Is there a gap in a qutrit chain with the moves 02 ↔ 11 and 12 ↔ 21?

Each site of an infinite chain has the states |0⟩, |1⟩, |2⟩, and H = Σhᵢ, where hᵢ acts on 2 consecutive sites as P₁ + P₂ + P₃, with orthogonal projectors on
P₁: |02⟩ − |11⟩
P₂: 3|12⟩ − 2|21⟩
P₃: the span of |10⟩, |22⟩
Bound Δ, the infimum of the positive spectrum over all finite defects and domain walls between zero-energy states.

All bounds are rounded outwards (lower ones down, upper ones up). The percentage width comes from the printed bounds, as does the percentage after “at least”, which is rounded down.

The moves conserve the count N(1) + 2N(2). Up to period 3, the repeating pattern on which no term acts is 0.

Upper bounds. H maps a finite defect in such patterns only to other shapes and positions of it, and any positive level among these is at least Δ. A search of hundreds of defects for low levels gave these examples:
- …000 201 000… and …000 1101 000… form a closed class, which stays in place. On it 2H = [[3,−1], [−1,5]]. Here the lowest level is (4 − √2)/2 ≤ 1.293.
- …000 1 000… cannot move. On it H = 1.
- …000 2 000… and …000 11 000… form a closed class, which stays in place. On it 2H = [[1,−1], [−1,3]]. Here the lowest level is (2 − √2)/2 ≤ 0.292894.

On 3 sites, h₁+h₂ splits the strings on which it acts into connected classes:
002 011: [[1,−1], [−1,1]]/2, eigenvalues 0, 1
010 (and 3 more with this spectrum): 1
012 021 102 111: [[18,−12,0,0], [−12,21,0,−13], [0,0,39,−13], [0,−13,−13,26]]/26, characteristic polynomial 52x⁴ − 208x³ + 265x² − 114x + 9, eigenvalues 0.101, 0.692, 1.31, 1.90
020 110: [[1,−1], [−1,3]]/2, characteristic polynomial 2x² − 4x + 1, eigenvalues (2 − √2)/2, (2 + √2)/2
022 112 121 202 211: [[39,−13,0,0,0], [−13,31,−12,0,0], [0,−12,26,0,−12], [0,0,0,13,−13], [0,0,−12,−13,21]]/26, characteristic polynomial (x − 1)(169x⁴ − 676x³ + 809x² − 266x + 4), eigenvalues 0.0158, 0.506, 1, 1.49, …
120 210: [[9,−6], [−6,17]]/13, characteristic polynomial 13x² − 26x + 9, eigenvalues (13 − 2√13)/13, (13 + 2√13)/13
122 212 221: [[22,−6,0], [−6,13,−6], [0,−6,17]]/13, eigenvalues 7/13, 19/13, 2
222: 2

A short certificate, checked exactly, is M = 0.6{h₁,h₂} + 0.3{h₂,h₃} + 0.1{h₃,h₄} + 0.8{h₁,h₃} + 0.2{h₂,h₄} + {h₁,h₄} + ΣᵢΣ_P aᵢ(P) Pᵢ ≥ 0, where h = ΣP:
projector | a₁, a₂, a₃, a₄ | 1 − Σa
P₁ | 0.35, 0.28, 0.13, 0.06 | 0.18
P₂ | 0.22, 0.3, 0.2, 0.1 | 0.18
P₃ | 0.01, 0.52, 0.25, 0.04 | 0.18
The anticommutators have total weight 1 at each distance up to 3, as in H², and farther terms commute and have products ≥ 0. So the translates of M add up to at most H² − 0.18H, and Δ ≥ 0.18.

Lower bounds. Let εₘ be the least nonzero level of m consecutive terms with open ends. Terms more than 1 apart commute, so their products are ≥ 0, and ‖h‖ ≤ 1. Squaring the block and adding its translates, as Knabe did, then gives Δ ≥ (mεₘ − 1)/(m − 1), which no length below makes positive. More flexibly, a semidefinite program makes Σᵢⱼhᵢhⱼ/(m − |i − j|) − γΣhᵢ/m + Y⊗1 − 1⊗Y ≥ 0 on the block, where Y acts on the excited states of m − 1 terms, within each class of strings that they connect. Over all translates Y cancels and only distant products are missing, so H² ≥ γH and Δ ≥ γ.
m | largest matrix | εₘ ≥ | in the class of | unknowns in Y | γ | seconds
2 | 5 | 0.0157 | 022 | 4 | fails (≈ −0.69) | 0.03
3 | 12 | 0.1007 | 0012 | 43 | 0.292893 | 0.1
4 | 30 | 0.1007 | 00012 | – | not run | 0.04
5 | 76 | 0.1007 | 000012 | – | not run | 0.07
6 | 196 | 0.1007 | 0000012 | – | not run | 0.2

What mattered at m = 3. Each version of that inequality is limited by a worst block state (uncertified), whose products at distance 0, 1, … add up to about the best γ, in units of its energy. With Y = 0 it has ≈0, 50, 50% of its energy on successive terms, whereas Y forces equal shares.
version | % of its energy in the leading parts of h | products by distance | γ
Y = 0 | P₁: 68, P₃: 28, P₂: 4 | 1.000, −1.349, ≈0 | none
no products beyond distance 1 | P₁: 44, P₃: 40, P₂: 16 | 1.000, −1.008 | none
full | P₁: 50, P₃: 50 | 1.000, −0.707, ≈0 | 0.292893

So 0.292893 ≤ Δ ≤ 0.292894, a width of under 0.001% of the upper bound. The level ε₆ ≤ 0.1008, with ≈0, ≈0, ≈0, ≈0, 50, 50% of its energy on successive terms (averaged over its degenerate states), lies at least 65% below Δ: the ends put it inside the bulk gap.